A bulk donor with Weyl spin–orbit coupling, in a Zeeman field

In effective atomic units, H = ½p² + 0.2σ·p − ½σ_z − 1/r, with Pauli matrices σ. Enclose E, the lowest level with J_z = L_z + σ_z/2 = −3/2, in the 3D continuum.

Bounds are rounded outwards (lower ones down, upper ones up). Gaps and percentages come from the printed numbers.

Without the attraction, H₀ has the lowest band ½p² − √((0.2p_x)² + (0.2p_y)² + (0.2p_z − 0.5)²). At its minimum the spin lies along the field, and the energy is E₀ = −0.2²/2 − 0.5 = −0.52.

Absorbing the coupling into a matrix gauge field costs at most (0.04 + 0.04 + 0.04)/2, so the diamagnetic inequality gives E ≥ −0.5 − 0.06 − 0.5 = −1.06. Giving 0.355p² to the attraction puts its lowest level in this sector, n = 2, at −0.125/0.71. Then the band of H₀ − 0.355p² starts at −0.2²/0.58 − 0.5 = −33/58. Together, E ≥ −0.74503. From above, the trial function r e^(−λr) with nℓ, m, spin = 2p, −1, ↓ has ⟨H⟩ = 0.5λ² − 0.5λ + 0.5, and λ = 0.5 gives E ≤ 0.375.

To prove E ≥ ε, show that H − ε has no negative eigenvalue. For a share t of the kinetic energy, write H − ε = [t(p² + λ²)/2 − 1/r] + W. The bracket is diagonal in the Sturmians, which are Coulomb functions with the common exponent λ and ⟨1/r⟩ = 1, here times i^ℓ. Its entries are tλn − 1, with n = radial nodes + ℓ + 1, so only the first few are negative. If W ≥ 0, then W ≥ WP(PWP)⁻¹PW for any projector P (Aronszajn), and with P on a few Sturmians that leaves a finite matrix. For one function φ, with w = ⟨s, Wφ⟩ on each Sturmian s, the determinant changes sign, so that one negative eigenvalue is lifted, if ⟨φ, Wφ⟩ + Σw²/(tλn − 1) < 0. Sturmians left out of a table have w = 0.

Take t = 0.6, λ = 0.6 and ε = −0.659. Then the band of H₀ − 0.3p² starts at −0.2²/0.8 − 0.5 = −0.55. That is at least ε + tλ²/2 = −0.551, so W ≥ 0. For the single Sturmian φ with nℓ, m, spin = 2p, −1, ↓,
  Wφ = [0.48/r + 0.479 + 0.2σ·p − ½σ_z]φ.
The table has each operator's element between s and φ at λ = 1. By scaling, w is their sum with the weights 0.479/0.6 ≈ 0.79833, 0.2 and −0.5/0.6 ≈ −0.83333, plus 0.48 for s = φ.
s (nℓ, m, spin) | overlap | σ·p | σ_z | w | tλn − 1 | w²/(tλn − 1)
2p, −1, ↓ | 2 | 0 | −2 | 3.743 | −0.28 | −50.04
3p, −1, ↓ | −1 | 0 | 1 | −1.632 | 0.08 | 33.29
3d, −1, ↓ | 0 | −1 | 0 | −0.2000 | 0.08 | 0.5000
3d, −2, ↑ | 0 | 2 | 0 | 0.4000 | 0.08 | 2.000
The last column and ⟨φ, Wφ⟩ = 3.743 add up to −11 < 0. That lifts the bracket's only negative entry, so E ≥ −0.659.

Now P takes all Sturmians with n ≤ N. The upper bound is Rayleigh–Ritz's in the same shells, with its own λ, and both are checked in interval arithmetic.
N | functions | λ | t | lower | upper | gap/binding | seconds, given λ
2 | 1 | 0.55 | 0.65 | −0.66 | 0.38 | 17 | 0.009
3 | 4 | 0.5 | 0.55 | −0.614 | −0.559 | 0.92 | 0.009
4 | 9 | 0.4 | 0.58 | −0.595 | −0.5745 | 0.34 | 0.01
6 | 25 | 0.4 | 0.5 | −0.58021 | −0.57935 | 0.014 | 0.01
8 | 49 | 0.4 | 0.49 | −0.5795869 | −0.5795717 | 2.6e-4 | 0.01
11 | 100 | 0.4 | 0.49 | −0.579576900 | −0.579576867 | 5.5e-7 | 0.02
The binding energy obeys 0.059576867 ≤ E₀ − E ≤ 0.059576900, and relative gaps use its lower end. The earlier lower bounds fall short of the best upper one by 806% (diamagnetic inequality), 278% (shared kinetic energy) and 133% (one-function projection).

Perturbation theory from −1/8 adds 0.5 at first order, and −0.1 (ℓ = 2) at second order. Its total, 0.275, is above the best upper bound by 1430% of the binding energy.

Keeping only the lowest angular momenta, at N = 8 and the same λ, with t searched afresh:
max ℓ | its weight in ψ at N = 11 (uncertified) | lower | upper
1 | 0.0032 | −0.70 | 0.38
2 | 0.5721 | −0.615 | −0.559
3 | 0.3158 | −0.593 | −0.5746
4 | 0.0883 | −0.5831 | −0.5785
5 | 0.0174 | −0.58003 | −0.57938

The best Ritz function's moments (uncertified), with the first trial's in brackets, are ⟨1/r⟩ ≈ 0.120 (0.250), ⟨r⟩ ≈ 9.77 (5.00), ⟨σ·p⟩ ≈ −0.240 (0) and ⟨σ_z⟩ ≈ 0.992 (−1.00).

Other levels, bounded the same way:
sector | level | lower | upper | level − E ≥ | ≤
J_z = 1/2 | 1 | −1.034070 | −1.034069 | −0.454494 | −0.454492
J_z = −1/2 | 1 | −0.656504 | −0.656503 | −0.076928 | −0.076926
J_z = 3/2 | 1 | −0.651891 | −0.651881 | −0.072315 | −0.072304

Varying the Zeeman field:
Zeeman field | E₀ | binding at least | at most
0 | −0.02 | 0.171523 | 0.171524
0.25 | −0.27 | 0.064089 | 0.064090
0.5 | −0.52 | 0.059576 | 0.059577
1 | −1.02 | 0.057511 | 0.057512
2 | −2.02 | 0.056520 | 0.056521